Casimir inequalities for a spin-½ Heisenberg strip with four sites, one square and four heptagons per cell

Each cell n ∈ ℤ has spins aₙ, bₙ, cₙ and dₙ of length ½ (ħ = 1), and

H = Σₙ [aₙ·cₙ + 2 (aₙ·dₙ + dₙ·cₙ₊₁ + bₙ·aₙ₊₁ + cₙ·bₙ₊₁) + dₙ·dₙ₊₁].

Bound the ground-state energy per cell, e, in exact rationals by adding angular momenta.

Bounds and percentage ranges are rounded outwards (lower ends down, upper ends up). The gap and percentages come from the printed bounds.

Averaged over n, let x = ⟨aₙ·cₙ⟩, y = ⟨aₙ·dₙ + dₙ·cₙ₊₁⟩/2, z = ⟨bₙ·aₙ₊₁ + cₙ·bₙ₊₁⟩/2 and u = ⟨dₙ·dₙ₊₁⟩, so that e = x + 4y + 4z + u. A block here is two groups of spins, with one coupling inside each and one between them. The pairs in a group of total length A add up to [A(A + 1) − Σs(s + 1)]/2, and groups of lengths A ≥ B have a scalar product in [−B(A + 1), AB]. A block's lowest level, averaged over its images under the lattice's symmetries, is a linear inequality on the means, and a linear program combines these.

Single bonds give x ≥ −3/4, y ≥ −3/4, z ≥ −3/4 and u ≥ −3/4, so e ≥ −3/4 − 3 − 3 − 3/4 = −15/2 = −7.5.

Blocks of three spins:
- c₁·(a₁ + b₂) ≥ −½×(1 + 1), so x + z ≥ −1 (the last optimum had −3/2).
- d₁·(a₁ + c₂) ≥ −½×(1 + 1), so y ≥ −1/2 (was −3/4).
- b₂·(c₁ + a₃) ≥ −½×(1 + 1), so z ≥ −1/2 (was −3/4).
- d₂·(d₁ + d₃) ≥ −½×(1 + 1), so u ≥ −1/2 (was −3/4).
Then e = (x + z) + 4y + 3z + u ≥ −1 − 2 − 3/2 − 1/2 = −5. An optimal point is x = −1/2, y = −1/2, z = −1/2, u = −1/2.

Blocks of four spins:
- a₂·(b₁ + c₂ + d₂) ≥ −½×(3/2 + 1), so x + y + z ≥ −5/4 (was −3/2).
- d₁·(a₁ + c₂ + d₂) ≥ −½×(3/2 + 1), so 2y + u ≥ −5/4 (was −3/2).
Then e = (x + y + z) + y + (2y + u) + 3z ≥ −5/4 − 1/2 − 5/4 − 3/2 = −9/2 = −4.5. An optimal point is x = −1/4, y = −1/2, z = −1/2, u = −1/4. Such blocks of five or six gain nothing in x, y, z and u alone.

All two-group blocks of up to six among nine consecutive spins (ordered a₁, b₁, c₁, d₁, a₂, …), with 20 unknowns, give e ≥ −4.3653 from 18 inequalities, a separate certificate that is not printed.

From above, take products of blocks in which two groups at full length are coupled to their least total spin. The projection theorem gives the moments, and a bond between blocks has their product. Periods of 1 and 2 cells were searched.
- Single spins, repeated every cell: point a₁, c₁ up and b₁, d₁ down. Then x = 1/4, y = −1/4, z = −1/4 and u = 1/4, so e ≤ −3/2 = −1.5.
- Pairs, repeated every cell: couple b₁ with a₂ to a singlet, so that ⟨b₁·a₂⟩ = −3/4; likewise d₁ with c₂. Then x = 0, y = (0 − 3/4)/2 = −3/8, z = (−3/4 + 0)/2 = −3/8 and u = 0, so e ≤ −3.
- Up to five spins: nothing lower was found.

Numerically, weighted clusters of 13 spins certify e ≥ −3.991 (0.6 s for the best cluster tried), and a matrix-product state of bond dimension 32 certifies e ≤ −3.691 (2 s). The gap between the rational bounds −4.3653 (from all two-group blocks) and −3 is 1.37, about 37% of |e| ≈ 3.691. By the numerical bounds, the rational lower bound's own error is 27 to 50% of that gap.

The matrix-product state has x = −0.155, y = −0.415, z = −0.435 and u = −0.135 (uncertified). Its excess over −9/2, which includes its own error, is the sum of each inequality's slack times its multiplier:

inequality | slack | multiplier | product
x + y + z ≥ −5/4 | 0.245 | 1 | 0.245
y ≥ −1/2 | 0.085 | 1 | 0.085
2y + u ≥ −5/4 | 0.285 | 1 | 0.285
z ≥ −1/2 | 0.065 | 3 | 0.195

These products, from the rounded means, add up to 0.810.

With coupling J on the x and u bonds, e = Jx + 4y + 4z + Ju. Keep to coupled pairs. Other blocks then matter too:
- d₂·(d₁ + a₂ + c₃ + d₃) ≥ −½×(2 + 1), so y + u ≥ −3/4.

J | optimal x, y, z, u | e ≥
0 to 2 | −1/4, −1/2, −1/2, −1/4 | −4 − (1/2)J
2 to 4 | −1/2, −1/4, −1/2, −1/2 | −3 − J
4 to 8 | −3/4, −1/4, −1/4, −1/2 | −2 − (5/4)J